Young-diagram inequalities for the SU(4) sawtooth chain

For each n ∈ ℤ, the sites aₙ and bₙ have four states (colours), P swaps two sites, and

H = Σₙ [P(aₙ, bₙ) + P(bₙ, aₙ₊₁) + P(aₙ, aₙ₊₁)].

Bound the ground-state energy per cell, e, in exact rationals.

Bounds and percentage ranges are rounded outwards (lower ends down, upper ends up), but values after ≈ are rounded to the nearest. The gap and percentages come from the printed bounds.

Averaged over n, let x = ⟨P(aₙ, bₙ) + P(bₙ, aₙ₊₁)⟩/2 and y = ⟨P(aₙ, aₙ₊₁)⟩, so that e = 2x + y. A block here is two groups of sites, with one coupling inside each and one between them. The sum P(A) of all swaps in a group equals Σ(column − row) over the boxes of its Young diagram, which has at most four rows and is written by row lengths. The swaps across are P(A; B) = P(A ∪ B) − P(A) − P(B), and α⊗β → γ gives the diagrams of A, B and A ∪ B. A block's lowest level, averaged over its images under the lattice's symmetries, is a linear inequality on the means, and a linear program combines these.

Single bonds give x ≥ −1 and y ≥ −1, so e ≥ −2 − 1 = −3. Such blocks of three or four gain nothing in x and y alone.

Blocks of up to five sites:
- P(a₁, b₁, b₂, a₃; a₂) is least for [211]⊗[1] → [2111], at −5 + 2 = −3, so x + y ≥ −3/2 (the last optimum had −2).
- 2P(a₁, a₂; b₁) − P(a₁, a₂) is least for [11]⊗[1] → [111], at 2(−3 + 1) − (−1) = −3, tied with [2]⊗[1] → [21], so 4x − y ≥ −3.
Then e = (6/5)(x + y) + (1/5)(4x − y) ≥ −9/5 − 3/5 = −12/5 = −2.4. An optimal point is x = −9/10, y = −3/5. Such blocks of six gain nothing in x and y alone.

Bring in the uncoupled p = ⟨P(bₙ, bₙ₊₁)⟩ and q = ⟨P(aₙ, bₙ₊₁) + P(bₙ, aₙ₊₂)⟩/2, which must cancel in the end:
- P(a₁, b₁, a₃, b₃; a₂, b₂) is least for [211]⊗[2] → [2211], at −5 + 2 − 1 = −4, tied with [22]⊗[11] → [2211], [22]⊗[2] → [222] and [31]⊗[11] → [3111], so x + y + p + q ≥ −2.
- 2P(a₁, b₂; a₂) − P(a₁, b₂) is least for [11]⊗[1] → [111], at 2(−3 + 1) − (−1) = −3, tied with [2]⊗[1] → [21], so 2x + 2y − q ≥ −3.
- 2P(b₁, b₂; a₂) − P(b₁, b₂) is least for [11]⊗[1] → [111], at 2(−3 + 1) − (−1) = −3, tied with [2]⊗[1] → [21], so 4x − p ≥ −3.
Then e = (1/4)(x + y) + (1/4)(x + y + p + q) + (1/4)(2x + 2y − q) + (1/4)(4x − p) ≥ −3/8 − 1/2 − 3/4 − 3/4 = −19/8 = −2.375. An optimal point is x = −7/8, y = −5/8, p = −1/2, q = 0.

Bring in the uncoupled r = ⟨P(aₙ, aₙ₊₂)⟩ and t = ⟨P(bₙ, bₙ₊₂)⟩, which must cancel in the end:
- 4P(a₁, b₁, b₂, a₃; a₂) − P(a₁, b₁, b₂, a₃) is least for [211]⊗[1] → [2111], at 4(−5 + 2) − (−2) = −10, tied with [31]⊗[1] → [311] and [4]⊗[1] → [41], so 6x + 8y − p − 2q − r ≥ −10.
- 2P(b₁, a₂, b₂, a₃; a₁, b₃) + 3P(b₁, a₂, b₂, a₃) is least for [1111]⊗[11] → [2211], at 2(−5 + 6 + 1) + 3×(−6) = −14, tied with [1111]⊗[2] → [3111] and [211]⊗[2] → [2211], so 13x + 5y + 5p + 7q + 2r + 2t ≥ −14.
- 2P(b₁, b₃; b₂) − P(b₁, b₃) is least for [11]⊗[1] → [111], at 2(−3 + 1) − (−1) = −3, tied with [2]⊗[1] → [21], so 4p − t ≥ −3.
- P(b₁, b₃) is ±1, so t ≤ 1.
Then e = (2/27)(6x + 8y − p − 2q − r) + (1/27)(13x + 5y + 5p + 7q + 2r + 2t) + (1/9)(2x + 2y − q) + (23/108)(4x − p) + (11/432)(4p − t) − (7/144)t ≥ −20/27 − 14/27 − 1/3 − 23/36 − 11/144 − 7/144 = −509/216 ≈ −2.3565. An optimal point is x = −7/8, y = −131/216, p = −1/2, q = 1/27, r = 35/108, t = 1.

All two-group blocks of up to six among seven consecutive sites (ordered a₁, b₁, a₂, …), with 9 unknowns, give e ≥ −2.3448 from 7 inequalities, a separate certificate that is not printed. The uncoupled p, q, r and t were picked with hindsight, by trying subsets of the means in this program's certificate.

From above, take products of antisymmetrized blocks. A swap is −1 inside one, and between blocks its mean is the chance of equal colours. Periods of 1, 2, 3 and 4 cells were searched.
- Single sites, repeated every two cells: give colour 1 to a₁, colour 2 to b₁, b₂ and colour 3 to a₂. Then x = 0 and y = 0, so e ≤ 0.
- Pairs, repeated every two cells: antisymmetrize a₁b₁ in colours {1, 2} and a₂b₂ in colours {3, 4}. Then x = (−2×1 + 2×0)/4 = −1/2 and y = 0, so e ≤ −1.
- Up to four sites, repeated every two cells: antisymmetrize a₁b₁a₂b₂ in a singlet. Then x = (−3×1 + 1/4)/4 = −11/16 and y = (−1 + 1/4)/2 = −3/8, so e ≤ −7/4 = −1.75.

Numerically, weighted clusters of 8 sites certify e ≥ −2.209 (1 s), and a matrix-product state of bond dimension 32 certifies e ≤ −2.043 (2 s). The gap between the rational bounds −2.3448 (from all two-group blocks) and −7/4 is 0.595, about 21% of the best upper bound's depth below the infinite-temperature energy of 0.75. By the numerical bounds, the rational lower bound's own error is 22 to 51% of that gap.

The matrix-product state has x = −0.798, y = −0.448, p = −0.268, q = 0.173, r = 0.360 and t = 0.357 (uncertified).

With coupling J on the y bonds, e = 2x + Jy. Leaving out the uncoupled pairs, the inequalities above give:

J | optimal x, y | e ≥
0 to 2 | −9/10, −3/5 | −9/5 − (3/5)J
2 to 4 | −1/2, −1 | −1 − J